Band minimum with Rashba spin–orbit coupling, in an oblique lattice with plane group p1

A spin-½ particle in the infinite plane has H = p² + 1.5 p₁σy − 1.5 p₂σx + V, where p₁ and p₂ are the components of −i∇ along ∇x and across it (on the side of ∇y), and

V = −0.3 C₁ − 0.2 C₂ − 0.2 C₃
C₁ = sin x
C₂ = cos y
C₃ = cos(x − y)

The coordinates are the phases bᵢ·r of the cell's reciprocal basis, so ∇² = ∂x² + 0.5∂x∂y + 1.25∂y², with energies in units of ħ²b₁²/2m. Reciprocal vectors G = (h, j) have integer entries, and |G|² = h² + 0.5hj + 1.25j². Bound its least energy E₁ over all Bloch vectors. Γ is the point k = 0.

Bounds are rounded outwards (lower ones down, upper ones up), and squared distances are rounded up. Percentages come from the printed numbers.

Term by term V ≥ −(0.3×1 + 0.2×1 + 0.2×1) = −0.7, and subdividing the cell proves V ≥ v = −0.61. First bound E₀, the least energy of p² + V, whose eigenfunction is positive and so fully symmetric.

function | t = p² | mean square
f₁ = 1 | 0 | 1
f₂ = sin x | 1 | 1/2
f₃ = cos y | 1.25 | 1/2
f₄ = sin y | 1.25 | 1/2
f₅ = cos(x − y) | 1.75 | 1/2
f₆ = sin(x − y) | 1.75 | 1/2
f₇ = sin(x + y) | 2.75 | 1/2
f₈ = cos 2x | 4 | 1/2
f₉ = sin(2x − y) | 4.25 | 1/2

C₁f₁ = f₂
C₂f₁ = f₃
C₃f₁ = f₅
Vf₁ = −0.3 f₂ − 0.2 f₃ − 0.2 f₅
C₁f₂ = (1/2) f₁ − (1/2) f₈
C₂f₂ = (1/2) f₆ + (1/2) f₇
C₃f₂ = (1/2) f₄ + (1/2) f₉
Vf₂ = −0.15 f₁ − 0.1 f₄ − 0.1 f₆ − 0.1 f₇ + 0.15 f₈ − 0.1 f₉

Orthogonal to f₁ and f₂, p² + V ≥ t + v ≥ 1 − 0.61 = 0.39. So E = −0.087 is a lower bound if the Schur complement of p² + V − E on f₁ and f₂ is nonnegative. Each other function lowers that by at most the product of its couplings over t + v − E, which leaves [[a, b], [b, c]], with
a = 0.087 − 0.02/0.727 − 0.02/1.227 ≥ 0.0431
c = 0.5435 − 0.005/0.727 − 0.005/1.227 − 0.005/2.227 − 0.01125/3.477 − 0.005/3.727 ≥ 0.5257
b = −0.15
As a > 0 and ac ≥ b², E₀ ≥ −0.087. From above, f₁ + u f₂ has energy (−0.3 u + 0.5 u²)/(1 + 0.5 u²), and u = 0.29 gives E₀ ≤ −0.043. More functions give −0.0711 ≤ E₀ ≤ −0.0710.

Without V the least energy is min [p² − 1.5 |p|] = −0.5625, so E₁ ≥ −1.173. Multiplying the minimizing spinor plane wave by that eigenfunction gives E₁ ≤ E₀ − 0.5625 ≤ −0.633. Completing squares, H = (p₁ + 0.75σy)² + (p₂ − 0.75σx)² − 1.125 + V. A gauge field, even a matrix one, can't bring the kinetic energy below that of the spinor's modulus, so this diamagnetic inequality gives E₁ ≥ E₀ − 1.125 ≥ −1.197. Or give a share s of p² to the spin terms and the rest to V, and add the two parts' least energies. These rows include the best of s = 0.1, 0.2, …, 0.9:

s | spin part ≥ | lattice part ≥ | E₁ ≥
0.6 | −0.938 | −0.163 | −1.101
0.8 | −0.704 | −0.260 | −0.964

The equal energies at ±k (time reversal) leave 1/2 of the zone, a polygon with corners (5/38, −10/19), (−5/38, 10/19), (23/38, −8/19), (15/38, 8/19) and (15/38, −11/19). Keep 82 spinor waves, and use H ≥ p² − 1.5 |p| − 0.61 on the rest, with |p| ≥ |G| − max |k|, in a Schur complement at energy 0.5, to get a lower matrix. Cut the domain into cells, and let μ be the lower matrix's least eigenvalue at k, which is at most the lowest band there. For any point c, μ − |k − c|² is concave in k, so its least value at the corners bounds the whole cell. With rounded entries, eight triangles give E₁ ≥ −0.825:

corners | μ there | c | squared distance to c | least difference
(0, 0), (−5/38, 10/19), (15/76, 4/19) | −0.665, −0.735, −0.726 | (−0.05, 0.32) | 0.123, 0.052, 0.063 | −0.789
(5/38, −10/19), (0, 0), (5/19, −1/19) | −0.735, −0.665, −0.701 | (0.19, −0.31) | 0.069, 0.127, 0.098 | −0.804
(5/38, −10/19), (23/38, −8/19), (5/19, −1/19) | −0.735, −0.747, −0.701 | (0.33, −0.37) | 0.086, 0.073, 0.120 | −0.821
(5/38, −10/19), (23/38, −8/19), (15/38, −11/19) | −0.735, −0.747, −0.747 | (0.38, −0.47) | 0.073, 0.060, 0.015 | −0.808
(15/76, 4/19), (−5/38, 10/19), (15/38, 8/19) | −0.726, −0.735, −0.747 | (0.14, 0.47) | 0.081, 0.071, 0.062 | −0.809
(5/19, −1/19), (0, 0), (15/38, 8/19) | −0.701, −0.665, −0.747 | (0.23, 0.25) | 0.111, 0.160, 0.078 | −0.825
(5/19, −1/19), (1/2, 0), (15/38, 8/19) | −0.701, −0.672, −0.747 | (0.34, 0.22) | 0.110, 0.069, 0.060 | −0.811
(5/19, −1/19), (23/38, −8/19), (1/2, 0) | −0.701, −0.747, −0.672 | (0.47, −0.27) | 0.080, 0.037, 0.097 | −0.784

Ritz's value at about (0.373, −0.431), found by the bisection below, gives E₁ ≤ −0.755042. The slack is the distance to the best upper bound, as a share of E₀ − E₁ ≈ 0.684. Now bisect the worst cell repeatedly, each half keeping its parent's bound if that is better. Here the corner values and distances aren't rounded.

method | E₁ ≥ | slack | time
diamagnetic | −1.197 | 65% | –
sharing, s = 0.8 | −0.964 | 31% | –
three triangles | −1.084 | 48% | 19 ms
eight triangles | −0.825 | 10% | 72 ms
30 triangles | −0.766 | 1.6% | 0.3 s
120 triangles | −0.755058 | 0.0023% | 1.3 s

So −0.755058 ≤ E₁ ≤ −0.755042. At Γ the band is at least −0.665, so the minimum isn't there. The spin terms gain between 1.21 and 1.22 times what they do without V. At other couplings:

spin–orbit terms times | E₀ − E₁ | without V | a near-best k
0.5 | [0.171, 0.173] | 0.141 | (0.31, 0.24)
1 | [0.683, 0.685] | 0.563 | (0.37, −0.43)
1.5 | [1.433, 1.434] | 1.266 | (0.13, −0.07)